Stability against breakup of charges (+4, −1, −1, −1) of masses (3, 3, 1, 1)

Four point charges move in continuous three-dimensional space, with H = Σ pᵢ²/2mᵢ + Σᵢ<ⱼ qᵢqⱼ/rᵢⱼ and ħ = 1. Particles 1 to 4 have charges +4, −1, −1, −1 and masses 3, 3, 1, 1. E is the bottom of the spectrum, at zero total momentum, with identical particles symmetric in space. Labels such as 12 name groups of particles. Is there a bound state, and by how much?

All bounds are rounded outwards (lower ones down, upper ones up). Percentages come from the printed numbers and, except the first trial function's, are rounded down.

By the HVZ theorem the continuum starts at the lowest breakup into two fragments. A trial energy proves binding only against lower bounds on those. A fragment with no attraction counts as 0, and a pair with attraction −g/r and ν = 1/mᵢ + 1/mⱼ has −g²/(2ν). Triples are bounded below by a verified local energy (Barta) or by their pairs. Upper bounds come from Gaussians or from their own breakups. Rounded outwards:
12: g = 4, ν = 2/3, energy −12
13, 14: g = 4, ν = 4/3, energy −6
123, 124: [−15.9762, −15.9403], at least 32% below its pair 12
134: [−10.2991, −10.2796], at least 71% below its pair 13

The breakups, up to symmetry, are:
fragments | their charges | energy
123 + 4 | +2, −1 | [−15.9762, −15.9403]
12 + 34 | +3, −2 | −12
134 + 2 | +2, −1 | [−10.2991, −10.2796]
13 + 24 | +3, −2 | −6
234 + 1 | −3, +4 | 0
The lowest is 123 + 4. If the lowest breakup has oppositely charged fragments, their 1/r tail binds them. Here every breakup is of that type. So the system is bound whatever a trial function gives.

A first trial function is exp(−Σ aᵢⱼrᵢⱼ²), with a₁₂ = 9.8, a₁₃ = a₁₄ = 1.3 and the rest zero. Its kinetic energy is (3/2)Σaν ≈ (3/2)(9.8 × 2/3 + 2 × 1.3 × 4/3) ≈ 15.00. Each ⟨1/r⟩ is √(8/(πΩ)), where Ω is the pair's resistance in a network of conductances aᵢⱼ: Ω₁₂ = 0.1020, Ω₁₃ = Ω₁₄ = 0.7692, Ω₂₃ = Ω₂₄ = 0.8713, Ω₃₄ = 1.538. The potential energy is −4 × 4.997 − 8 × 1.819 + 2 × 1.710 + 1.287 ≈ −29.83. The total, about −14.83, is 7.2% short of −15.9762.

Sums of such Gaussians, symmetrized and with every aᵢⱼ locally optimized as a random search adds terms, under a growing cap on their widths, give in ball arithmetic the upper bounds U. Margins are relative, and rounded down.
Gaussians | U | margin below −15.9762 | below −15.9403 (no proof) | seconds
1 | −15.69 | −1.80% | −1.58% | 0.02
3 | −17.76 | 11.1% | 11.4% | 0.08
8 | −18.26 | 14.2% | 14.5% | 0.3
20 | −18.3617 | 14.9% | 15.1% | 1.0
60 | −18.3760 | 15.0% | 15.2% | 2.8
200 | −18.3767 | 15.0% | 15.2% | 13

U first passes −15.9762 with three Gaussians. The system is bound, by at least 2.40. A separate splitting of H into triples gives E ≥ −18.557, so the binding energy is at most 2.62.

In the last trial state (⟨1/r⟩ is rounded so as to raise the energy, and ⟨r⟩ is uncertified):
pairs | qᵢqⱼ | ⟨1/r⟩ | ⟨r⟩ | ⟨r⟩ of the pair alone
12 | −4 | 5.8688 | 0.258 | 0.250
13, 14 | −4 | 2.3488 | 0.661 | 0.500
23, 24 | +1 | 2.0514 | 0.696 | –
34 | +1 | 1.4099 | 0.960 | –